Weighted clusters for the spin-1 bilinear-biquadratic model on a three-coordinated tetragonal net, J = (0.4, 0.3, 1), b = 0.5

Spins 1 sit on an infinite three-coordinated tetragonal net. Its 3D cell has eight sites (A1 to A8), and A7(0,0,1) is A7 shifted by (0,0,1) cells. Each cell's twelve bonds form three symmetry classes:
class 1, J₁ = 0.4: A1–A8, A2–A3, A4–A5, A6–A7 (making dimers)
class 2, J₂ = 0.3: A1–A6, A2–A5, A3–A4, A7–A8 (making dimers)
class 3, J₃ = 1: A1–A2, A3–A7(0,0,1), A4–A8(0,1,1), A5–A6(−1,0,0) (making dimers)
H = Σ J [Sᵢ·Sⱼ + b (Sᵢ·Sⱼ)²] counts each bond once, with b = 0.5 and ħ = 1. Bound the ground-state energy per site, e.

Bounds are rounded outwards (lower ones down, upper ones up). Gaps and percentages come from the printed numbers.

Let c₁, c₂, c₃ be the means of ⟨S·S⟩ over each class and q₁, q₂, q₃ those of ⟨(S·S)²⟩ over each class. Then e = 0.2 c₁ + 0.15 c₂ + 0.5 c₃ + 0.1 q₁ + 0.075 q₂ + 0.25 q₃. One bond has S·S = −2, −1, 1 at total spin 0, 1, 2, with levels 0, −0.2, 0.6 in class 1; 0, −0.15, 0.45 in class 2; 0, −0.5, 1.5 in class 3. Term by term, e ≥ −(1/2) × 0.2 − (1/2) × 0.15 − (1/2) × 0.5 = −0.4250.

Any state bounds e from above. These repeat a unit along the given cell vectors, perhaps with commuting or disjoint gates on top, so that interval arithmetic can evaluate them on the infinite lattice.
optimized unit | repeated by | e ≤
16 unentangled spins | (1,1,2) (1,0,0) (0,1,0) | 10⁻⁶
three 8-site clusters | (1,1,2) (1,0,0) (1,−1,1) | −0.1489
three 8-site clusters joined by six 3-site gates | (1,1,3) (1,0,0) (0,1,0) | −0.1759

For Anderson's cluster bound, spread one cell's total couplings, 1.6 for c₁, 1.2 for c₂, 4 for c₃, 0.8 for q₁, 0.6 for q₂ and 2 for q₃, over the matching terms in a cluster, to make an operator W. Averaged over its symmetry copies, ⟨W⟩ = 8e in the ground state, so e ≥ λ/8 for its lowest eigenvalue λ. The weights can be tuned, and other terms added with weights that cancel over equivalent places, since neither changes that average. These are five of 37 clusters tried with tuned weights, each the best trade-off of bound and simplicity in its size range, except IV, picked as a weaker contrast:
I, A1 with its three neighbours and one further site: A1, A8, A6, A2, A4(0,−1,−1)
II, A1 with its three neighbours and two further sites: A1, A8, A6, A2, A4(0,−1,−1), A5(1,0,0)
III, a square with its four neighbours: A1, A6, A7, A8, A2, A3(0,0,−1), A5(1,0,0), A4(0,−1,−1)
IV, a class-2 bond with its four neighbours and two further sites: A1, A6, A7, A8, A2, A5(1,0,0), A3, A4(1,0,0)
V, a class-1 bond with its four neighbours and four further sites: A1, A8, A6, A7, A2, A4(0,−1,−1), A3(0,0,−1), A5(1,0,0), A3, A5(0,−1,−1)

The table has certified lower bounds on e, with the number of free weights in brackets. The gap is from a row's best bound to the best trial state's energy, relative to 0.7426, that state's depth below the infinite-temperature energy 17/30.
cluster | sites | bonds by class | equal weights | tuned weights | added pair terms | added four-site terms | gap | seconds
I | 5 | 1+1+2 | −0.2536 | −0.2527 (2) | −0.2526 (4) | none free | 10% | 0.1
II | 6 | 1+1+3 | −0.2582 | −0.2403 (4) | −0.2361 (10) | none free | 8.1% | 0.2
III | 8 | 2+2+4 | −0.2185 | none free | none free | none free | 5.7% | 0.1
IV | 8 | 4+2+2 | −0.2765 | −0.2426 (4) | −0.2347 (6) | none free | 7.9% | 0.8
V | 10 | 4+2+4 | −0.2478 | −0.2173 (6) | −0.2163 (16) | not run | 5.4% | 27
On V, tuned weights close 42% of the gap from −0.2478 and added pair terms 1.4%.

Number the sites of III from 1 to 8. Equal weights put 0.8 for c₁ on 1–4, 2–3; 0.6 for c₂ on 1–2, 3–4; 1 for c₃ on 1–5, 2–7, 3–6, 4–8; 0.4 for q₁ on 1–4, 2–3; 0.3 for q₂ on 1–2, 3–4; 0.5 for q₃ on 1–5, 2–7, 3–6, 4–8. For total Sᶻ = 0, 1, 2, 3, 4, W's lowest levels are −1.7476, −1.7476, −1.7476, −1.3974, −0.3366, and no other sector goes below the least of them. Interval Cholesky factorization proves W ≥ −1.7477, so e ≥ −0.2185.

The best lower bound is the table's entry for V with added pair terms, whose certificate isn't printed. So −0.2163 ≤ e ≤ −0.1759, which is 0.1759 to 0.2163 below the unentangled state's 0. Diagonalizing 8 sites with periods (1,0,0) (0,1,0) (0,0,1) gives an uncertified −0.2136.
uncertified mean | optimum of cluster V | best trial state | difference × coefficient in e
c₁ | −0.9445 | −1.0371 | −0.0185
c₂ | −0.7439 | −0.4972 | 0.0370
c₃ | −1.1280 | −1.1767 | −0.0244
q₁ | 1.6046 | 1.7400 | 0.0135
q₂ | 1.6007 | 1.5924 | −0.0006
q₃ | 1.4709 | 1.6036 | 0.0332
The last column adds up to 0.0402, which differs from cluster V's gap of 0.0404 owing to rounding.

Reusing cluster III, without added terms, at other values of b gives these bounds, beside some of its uncertified means:
b | e ≥ | q₁ | q₂ | q₃
−0.1 | −1.4100 | 1.97 | 1.83 | 3.30
0.1 | −0.9597 | 2.06 | 1.93 | 2.94
0.3 | −0.5466 | 2.11 | 1.98 | 2.45
0.7 | 0.0064 | 1.29 | 1.35 | 1.13
0.9 | 0.2026 | 1.17 | 1.25 | 1.05
1.3 | 0.5645 | 1.07 | 1.12 | 1.00
Used as a trial state at another b, the original ground state has energy e + (0.2 q₁ + 0.15 q₂ + 0.5 q₃)(b − 0.5), which can't be below that row's bound. Since e ≤ −0.1759, b = 0.9 gives 0.2 q₁ + 0.15 q₂ + 0.5 q₃ ≥ (0.2026 + 0.1759)/0.4 ≥ 0.946 and b = 0.3 gives 0.2 q₁ + 0.15 q₂ + 0.5 q₃ ≤ (−0.5466 + 0.1759)/(−0.2) ≤ 1.854.